Carrying a lower bound's operators from one geometry to the next: 6 electrons in 5 orbitals of OF⁺ at 1.20 Å

OF⁺, with its nuclei 1.20 Å apart along z. We keep 6 electrons in 5 localized ROHF/cc-pVTZ orbitals of the triplet, and freeze the other 10. Filled in the mean field: 1 = πx(O–F), 2 = σ(O–F). Half filled: 3 = πx*(O–F), 4 = πy*(O–F). Empty: 5 = σ*(O–F).

Let a_p and b_p remove an up and a down electron from orbital p, and E_pq = a_p†a_q + b_p†b_q. Then H = Σ h_pq E_pq + ½ Σ (pq|rs) (E_pq E_rs − δ_qr E_ps) is defined by these rounded integrals, with h_pq = h_qp and (pq|rs) = (qp|rs) = (rs|pq). Any others are set to zero. That can drop small repulsion integrals. With that and the rounding, this H is only a model of the active space. Energies are in millihartree.
h11 = −4402, h22 = −5485, h33 = −4094, h44 = −4149, h55 = −4047, h13 = −40, h25 = 93
(11|11) = 830, (11|22) = 723, (11|33) = 519, (11|44) = 494, (11|55) = 681, (22|22) = 967, (22|33) = 666, (22|44) = 666, (22|55) = 834, (33|33) = 814, (33|44) = 737, (33|55) = 660, (44|44) = 814, (44|55) = 660, (55|55) = 791
(12|12) = 57, (13|13) = 114, (14|14) = 10, (15|15) = 34, (23|23) = 28, (24|24) = 28, (25|25) = 239, (34|34) = 38, (35|35) = 38, (45|45) = 38
(11|13) = −140, (11|25) = −164, (22|13) = −11, (22|25) = −35, (33|13) = 116, (33|25) = 135, (44|13) = 96, (44|25) = 135, (55|13) = −12, (55|25) = −27
(12|15) = −26, (12|23) = 10, (12|35) = 32, (13|25) = 131, (14|34) = 10, (15|23) = 18, (23|35) = 25, (24|45) = 25

E₀ is the lowest energy of this finite-basis H for 6 electrons with total spin 1. ⟨H⟩ is linear in the moments γ_pq = ⟨E_pq⟩ and Γ(pq|rs) = ⟨E_pq E_rs⟩ − δ_qr γ_ps, the spin-free one- and two-electron reduced density matrices (RDMs). As H is real, we can take the state to be real, with γ_pq = γ_qp and Γ(pq|rs) = Γ(rs|pq) = Γ(qp|sr). Minimizing ⟨H⟩ over all values of the moments that meet a chosen set of necessary conditions is a semidefinite program, and gives a lower bound (the variational 2-RDM method, or bootstrap).

Our operators are the excitations E_pq, the triplet excitations M_pq = √6 b_p†a_q, the singlet pairs S_pq = b_q a_p + b_p a_q, the triplet pairs T_pq = √6 a_q a_p, the hole pairs S† and T†, and c_p = √2 a_p and c†. The square roots only clear fractions. Averaging a state over all directions of its spin leaves γ and Γ unchanged, so we always do so, for trial states too. Then γ and Γ determine the averages of our operators' products. Normal ordering gives
⟨E_pq†E_rs⟩ = δ_pr γ_qs + Γ(qp|rs)
⟨M_pq†M_rs⟩ = 3δ_pr γ_qs − Γ(qp|rs) − 2Γ(qs|rp)

The N-representability conditions that we impose are:
- Sum rules, two for the number of electrons and one for the total spin: Σ γ_pp = 6, Σ_r Γ(pq|rr) = 5γ_pq and Σ Γ(pq|qp) = −10.
- Box bounds: 0 ≤ γ_pp ≤ 2, 0 ≤ Γ(pp|qq) ≤ 4, and any other γ is within ±1 and Γ within ±2.
- ⟨A†A⟩ ≥ 0 for each single operator A above.
- The square O†O has ⟨O†O⟩ ≥ 0 for every real combination O of the operators in a chosen basis, so that their moment matrix ⟨A†B⟩ is positive semidefinite. It has a block for each type of operator, and the constant 1 counts as type E. Complete blocks give the P (S, T), Q (S†, T†) and G (E, M) conditions.

This H is small enough to diagonalize, so we do that first. To make a trial state, we take the main kets of the exact lowest state, and optimize and round their amplitudes. This trial state, which we don't normalize, gives an upper bound. In its kets, pq creates the singlet pair a_p†b_q† + a_q†b_p†, pp creates a_p†b_p†, and a lone p creates a_p†.
ψ = 100|11 22 3 4⟩ − 9|11 55 3 4⟩ − 7|22 33 1 4⟩ + 7|25 33 1 4⟩ − 3|11 45 2 3⟩ + 2|11 23 4 5⟩ − 2|22 55 3 4⟩
Its energy is U ≈ −18273.279, and its correlation energy, counted from the determinant of its most occupied natural orbitals, is 42. The orbitals hold 1.98, 1.97, 1.01, 1.00 and 0.03 electrons, each rounded separately. By the gap we mean U minus the lower bound, and by a gain or loss a rise or fall of the lower bound. We also solve with complete blocks beforehand, and use that bound and E₀ to judge our progress and decide when to stop.

We start from the 60 operators that come nearest to annihilating ψ, and add 5 by a quick search that, after each solve, takes the candidate with the highest estimated gain per operator. That gives this basis:
Block E: all but the constant, E11, E22, E33, E41, E44, E51, E53 and E54
Block M: M11, M12, M13, M14, M15, M21, M22, M23, M24, M25, M35, M45, M55
Block S: all but S12, S13, S14, S22, S23 and S24
Block S†: all but S35†, S45† and S55†
Block T: T15, T25, T35, T45
Block T†: all but T34†, T35† and T45†
Block c: c5
Block c†: c1†, c2†
The bound is then −18351.8.

At each step we look for single operators or small groups that would rule out the current minimizer, and shortlist them, mainly by cheap estimates that use ψ. We try each candidate by solving again, and keep the one that raises the bound most per operator. Those that we show or work through are picked afterwards: the winner, and a sample that favours large gains and violations. Choices are made before rounding, and ties or very near ties are broken arbitrarily. Gains, losses and computed bounds follow from the rounded gaps, so a very small gain or loss shows as zero. Moments, matrix entries, weights and other diagnostics are each rounded from unrounded values, so they can disagree in the last digits, or show as zero when small. Numbers are computed in floating point unless they are called proved. Proved bounds are rounded outwards, and the windows between them come from the printed numbers, as do percentages. By the minimizer we mean the optimal moments, taken near their analytic centre if they aren't unique.

In tables, O combines the new operators, and perhaps some already in the basis, so that its square has a negative average at the minimizer.

Steps 1 and 2, showing only what we keep:
step | gap | add | O | ⟨O†O⟩ | in ψ | gain
1 | 78.5 | S55† | S22† + 0.3 S55† | −0.26 | 0.17 | 20.8
2 | 57.7 | S35† | S23† + 0.9 S12† + 0.8 S35† | −1.0 | 0.48 | 13.7

The dual solution is a certificate: it writes ⟨H⟩ as the bound plus nonnegative terms, such as weighted squares. A term's slack is its value in ψ, so the slacks add up to the gap and show where the bound, or ψ, falls short. In a tight certificate, an operator's square can therefore have a large weight only if the operator nearly annihilates ψ. A certificate's split into squares isn't unique, so squares that we quote in different places can come from different splits. If a square averages to −v at the minimizer, forcing it up to zero should raise the bound by about kv²/2, where k is its stiffness. A new operator often gains more than that, since it allows other squares too. One extra solve gives the stiffness of every square: 1/k = gᵀ(∇²Φ)⁻¹g, where g is the gradient of that average with respect to the independent moments, and Φ = −μ Σ log det is the interior-point solver's barrier, summed over the blocks and scalar inequalities, at the central path's point with μ = gap/200.

Step 3. The gap is 44.0. We try 32 candidates, and show 10.
Terms with most slack, taking at most one from each block: the square of E25 − 0.33 E55 + 0.25 E13 + 0.24 E31 + … with weight 392 has 14; the square of S44† + 0.96 S25† + 0.68 S22† + 0.52 S33† + … with weight 28 has 6.
add | lowest eigenvector of the enlarged matrix | eigenvalue −v | eigenvector's square in ψ | k | kv²/2 | gain
E11 | 0.9 E25 + 0.2 E31 + 0.2 E52 − 0.2 E11 + … | −0.11 | 0.16 | 470 | 2.8 | 9.1
E11, E44 | 0.7 E25 + 0.5 E44 − 0.4 E11 + 0.3 E52 + … | −0.69 | 0.12 | 47 | 11 | 19.9
E22, E44 | 0.7 E25 + 0.6 E44 − 0.4 E22 + 0.2 E52 + … | −0.61 | 0.065 | 54 | 10 | 18.1
E33 | 0.8 E25 − 0.5 E33 + 0.2 E52 + 0.2 E31 + … | −0.34 | 0.28 | 60 | 3.5 | 9.1
E33, E44 | 0.6 E25 − 0.6 E33 + 0.4 E44 + 0.3 E52 + … | −0.85 | 0.10 | 20 | 7.2 | 12.1
M42 | 0.9 M45 − 0.5 M42 + … | −0.91 | 0.63 | 15 | 6.2 | 11.0
M53 | 0.7 M23 + 0.6 M21 − 0.2 M15 + 0.2 M53 + … | −0.064 | 0.20 | 200 | 0.4 | 1.8
S24 | 0.9 S45 + 0.5 S24 | −0.31 | 0.20 | 73 | 3.5 | 5.6
S45† | 0.8 S24† + 0.5 S45† | −0.64 | 0.26 | 45 | 9.2 | 15.8
T23 | 0.9 T35 + 0.3 T23 − 0.1 T15 | −0.13 | 0.35 | 41 | 0.3 | 0.7
We keep S45†, which puts a singlet pair into πy*(O–F) and σ*(O–F).

Step 4. The gap is 28.19. We try 26 candidates, and show 10.
Terms with most slack: the square of E25 − 0.22 E55 + 0.21 E31 + 0.2 E13 + … with weight 470 has 7; the square of T12† − 0.72 T15† + 0.31 T23† with weight 158 has 3.2; the square of S22† − 0.35 S25† + 0.28 S33† + 0.24 S44† + … with weight 124 has 2.9.
add | eigenvector | −v | in ψ | k | kv²/2 | gain
E11, E33 | 0.7 E33 + 0.5 E25 − 0.4 E11 − 0.3 E55 + … | −0.20 | 0.035 | 120 | 2.4 | 4.12
E11, E44 | 0.7 E13 + 0.4 E44 − 0.4 E55 + 0.3 E25 + … | −0.13 | 0.056 | 240 | 2.0 | 5.06
E22, E44 | 0.8 E13 + 0.4 E44 − 0.3 E55 − 0.3 E22 + … | −0.12 | 0.045 | 260 | 1.9 | 4.49
E33 | 0.9 E13 − 0.3 E25 − 0.3 E33 + 0.07 E31 + … | −0.046 | 0.042 | 210 | 0.22 | 0.98
E51 | 0.8 E35 + 0.4 E15 + 0.3 E21 + 0.1 E51 + … | −0.018 | 0.024 | 1900 | 0.31 | 0.91
M51 | 0.7 M35 + 0.5 M15 + 0.3 M12 − 0.1 M51 + … | −0.060 | 0.066 | 170 | 0.31 | 0.59
M52 | 0.8 M25 + 0.5 M22 + 0.2 M13 − 0.1 M52 + … | −0.035 | 0.015 | 190 | 0.12 | 0.45
S13 | 0.8 S33 − 0.4 S13 − 0.4 S55 − 0.06 S44 + … | −0.24 | 0.13 | 30 | 0.86 | 1.34
S22 | S55 + 0.2 S44 − 0.1 S25 + 0.1 S22 + … | −0.065 | 0.020 | 1100 | 2.3 | 2.05
T34† | 0.9 T14† + 0.3 T34† | −0.14 | 0.14 | 41 | 0.40 | 0.61
We keep E11 and E44. To see why E44 and E11 go together, note that E44|11 22 3 4⟩ = 0.5 E11|11 22 3 4⟩. So this ket of ψ is annihilated by E44 − 0.5 E11. Its square averages to 0.004 in ψ, against 1.0 for E44 alone. The new certificate has E11 in the square of E13 + 0.39 E44 − 0.38 E55 − 0.25 E11 + …, with weight 70, and its cross terms with E11 supply −35 of the coefficient −80 of γ13 in ⟨H⟩.

Step 5. The gap is 23.13. We try 23 candidates, and show 8.
(a) The minimizer has Γ(11|11) = 1.80 (1.97 in ψ) and Γ(22|25) = −0.049 (−0.019 in ψ; coefficient −70 in ⟨H⟩, counting every term with this moment). For A = E25, B = E11, C = E22 and D = E52,
⟨A†A⟩ = γ55 + Γ(25|52) = 0.064
⟨A†B⟩ = Γ(11|25) = −0.013, ⟨B†B⟩ = γ11 + Γ(11|11) = 3.688
⟨A†C⟩ = γ25 + Γ(22|25) = −0.098, ⟨B†C⟩ = Γ(11|22) = 3.761, ⟨C†C⟩ = γ22 + Γ(22|22) = 3.898
⟨A†D⟩ = Γ(25|25) = −0.24, ⟨B†D⟩ = Γ(11|25) = −0.01, ⟨C†D⟩ = Γ(22|25) = −0.05, ⟨D†D⟩ = γ22 + Γ(25|52) = 1.95
So O = A − 0.7B + 0.7C + 0.1D has ⟨O†O⟩ = −0.058, against 0.026 in ψ.
Adding E22 would give the enlarged matrix the lowest eigenvalue −0.047, whose eigenvector's square has stiffness 1200, which suggests a gain of 1.3. It gains 3.05.
(b) The minimizer has Γ(33|55) = 0.12 (0.04 in ψ) and Γ(25|33) = −0.20 (−0.03 in ψ; coefficient 270 in ⟨H⟩). For A = M35, B = M15 and C = M32,
⟨A†A⟩ = 3γ55 − 2Γ(33|55) − Γ(35|53) = 0.022
⟨A†B⟩ = −2Γ(13|55) − Γ(15|53) = −0.025, ⟨B†B⟩ = 3γ55 − 2Γ(11|55) − Γ(15|51) = 0.16
⟨A†C⟩ = 3γ25 − Γ(23|35) − 2Γ(25|33) = 0.27, ⟨B†C⟩ = −2Γ(13|25) − Γ(15|23) = 0.30, ⟨C†C⟩ = 3γ22 − 2Γ(22|33) − Γ(23|32) = 2.96
So O = A + 0.3B − 0.1C has ⟨O†O⟩ = −0.021, against 0.040 in ψ.
Adding M32 would give eigenvalue −0.032 and stiffness 600, so we expect 0.31. It gains 0.61.
Gains from other candidates: the constant → 8.45; E33 → 10.86; M32, M51 and M53 → 0.94; S22 → 1.55; S23 → 0.11; T45† → 0.50.
We keep E33, which counts the electrons in πx*(O–F).

With 6 operators added, the gap is 12.27. We stop here, and accept this gap against the 7.18 that complete blocks would leave. We try removing each operator in turn, and drop 31 that add little. We keep these, with a gap of 12.72:
Complete blocks: S†
Block E: all but the constant, E14, E15, E21, E22, E24, E34, E41, E43, E51, E53 and E54
Block M: M11, M22, M55
Block S: S11, S33, S44, S55
Block T†: T12†, T13†, T15†, T25†

The sum-of-squares certificate for the conditions that we chose, rounded to rational numbers and verified in exact arithmetic, proves E₀ ≥ −18286.00. These are some of its main squares:
weight | operator | slack
587 | E25 + 0.33 E13 + 0.18 E33 − 0.18 E11 + … | 1.6
204 | S12† − 0.21 S15† + 0.09 S35† − 0.04 S23† | 0.3
190 | S22† − 0.13 S25† + 0.11 S55† + 0.07 S11† + … | 0.3
119 | E35 + 0.87 E12 + 0.18 E32 − 0.17 E23 | 0.8
Since E25 puts an electron into the nearly full σ(O–F), it nearly annihilates ψ, and its square averages to only 0.035 there.
Note that S12†|25 33 1 4⟩ = −S35†|11 22 3 4⟩. These kets have amplitudes 7 and 100 in ψ, so they cancel in S12† + 0.07 S35†. Its square averages to 0.000012 in ψ, against 0.0048 for S12† alone.
Note that S22†|11 55 3 4⟩ = S55†|11 22 3 4⟩. These kets have amplitudes −9 and 100 in ψ, so they cancel in S22† + 0.09 S55†. Its square averages to 0.00015 in ψ, against 0.032 for S22† alone.

With the trial state, we have proved −18286.00 ≤ E₀ ≤ −18273.27, a window of 12.73, or 30% of ψ's correlation energy. Our earlier diagonalization gave E₀ ≈ −18274.02, so the lower bound is off by 11.98 and the upper by 0.75.

The next geometry: 6 electrons in 5 orbitals of OF⁺ at 1.80 Å. The orbitals are now 1 = px(F), 2 = σ(O–F), 3 = px(O), 4 = py(O), 5 = σ*(O–F). We number each geometry's orbitals to match the last as well as we can, by their names, integrals and mean-field density, and carry each operator over by those numbers. H now has these integrals:
h11 = −3606, h22 = −3905, h33 = −3741, h44 = −3741, h55 = −3633, h13 = −18, h25 = −41
(11|11) = 957, (11|22) = 476, (11|33) = 286, (11|44) = 284, (11|55) = 699, (22|22) = 659, (22|33) = 626, (22|44) = 626, (22|55) = 580, (33|33) = 891, (33|44) = 800, (33|55) = 457, (44|44) = 891, (44|55) = 457, (55|55) = 697
(12|12) = 15, (13|13) = 4, (15|15) = 35, (23|23) = 32, (24|24) = 32, (25|25) = 230, (34|34) = 46, (35|35) = 17, (45|45) = 17
(11|13) = −41, (11|25) = −240, (22|13) = 6, (22|25) = 81, (33|13) = 27, (33|25) = 220, (44|13) = 23, (44|25) = 220, (55|13) = −17, (55|25) = −113
(12|15) = −22, (12|23) = 4, (12|35) = 3, (13|25) = 24, (14|34) = 2, (15|35) = −2, (23|35) = 22, (24|45) = 22

As before, we first diagonalize H, solve with complete blocks, and make a trial state:
ψ = 20|11 22 3 4⟩ − 7|11 55 3 4⟩ + 3|11 35 2 4⟩ − 3|11 45 2 3⟩ − 2|22 33 1 4⟩ + 2|25 33 1 4⟩
Its energy is U ≈ −14773.165. The orbitals hold 1.98, 1.69, 1.02, 1.00 and 0.31 electrons.

With the same 40 operators, the bound is −14914.0 and the gap is 140.8. This is what removing some of them would lose, for the last H and for this one:
operator | loss before | loss now
E12 | 3.21 | 0.2
E25 | 184.6 | 294
E32 | 5.75 | 5.8
S13† | 243.7 | 33.9
S15† | 4.74 | 127.1
S24† | 2.23 | 0.8
S45† | 2.23 | 0.8

Step 1. The gap is 140.8. We try 16 candidates, and show 6.
Terms with most slack: the square of E11 − 0.9 E33 − 0.78 E25 − 0.77 E44 + … with weight 91 has 56; the square of S55† − 0.71 S25† + 0.59 S11† + 0.32 S33† + … with weight 12 has 25.
add | eigenvector | −v | in ψ | k | kv²/2 | gain
1 | 0.5 E11 − 0.4 E25 + 0.2 E55 − 0.7 + … | −0.18 | 0.092 | 4900 | 79 | 89.7
E22 | 0.6 E22 − 0.5 E11 + 0.5 E25 + 0.3 E31 + … | −1.0 | 0.25 | 68 | 34 | 89.7
M31 | 0.7 M31 + 0.5 M22 + 0.4 M55 + 0.3 M11 | −1.0 | 1.5 | 18 | 9.0 | 6.8
M52 | 0.8 M22 − 0.6 M52 + … | −1.2 | 1.3 | 31 | 22 | 22.8
S13 | 0.7 S11 − 0.6 S13 + 0.4 S33 + 0.3 S55 + … | −0.63 | 1.8 | 49 | 10 | 9.3
T23† | 0.7 T23† − 0.6 T12† + 0.4 T15† | −1.6 | 0.20 | 9.1 | 12 | 11.3
We keep the constant.

With 1 operator added, the gap is 51.1. We stop here, and accept this gap against the 38.1 that complete blocks would leave. We try removing each operator in turn, and drop M11, M22, M55, S11, S33, S44 and S55, which add little. The gap is then 51.1.

The sum-of-squares certificate for the conditions that we chose, rounded to rational numbers and verified in exact arithmetic, proves E₀ ≥ −14824.3. These are some of its main squares:
weight | operator | slack
243 | E25 − 0.85 E11 − 0.58 E55 + 1.17 + … | 18
31 | S24† + 0.55 S45† | 5
25 | S22† + 0.54 S55† + 0.12 S33† − 0.04 S25† + … | 3
10 | E35 + 0.76 E32 + 0.71 E12 + 0.53 E23 | 1
Note that S22†|11 55 3 4⟩ = S55†|11 22 3 4⟩. These kets have amplitudes −7 and 20 in ψ, so they cancel in S22† + 0.35 S55†. Its square averages to 0.0038 in ψ, against 0.38 for S22† alone.

With the trial state, we have proved −14824.3 ≤ E₀ ≤ −14773.1, a window of 51.2. Our earlier diagonalization gave E₀ ≈ −14776.5, so the lower bound is off by 47.8 and the upper by 3.4.

Here is a summary, with the gap that each H has if we give it the final basis, or complete blocks:
distance in Å | gap at first | added | dropped | kept | gap then | with the final basis | with complete blocks
1.2 | 78.5 | 6 | 31 | 40 | 12.72 | 22.35 | 7.18
1.8 | 140.8 | 1 | 7 | 34 | 51.1 | 51.1 | 38.1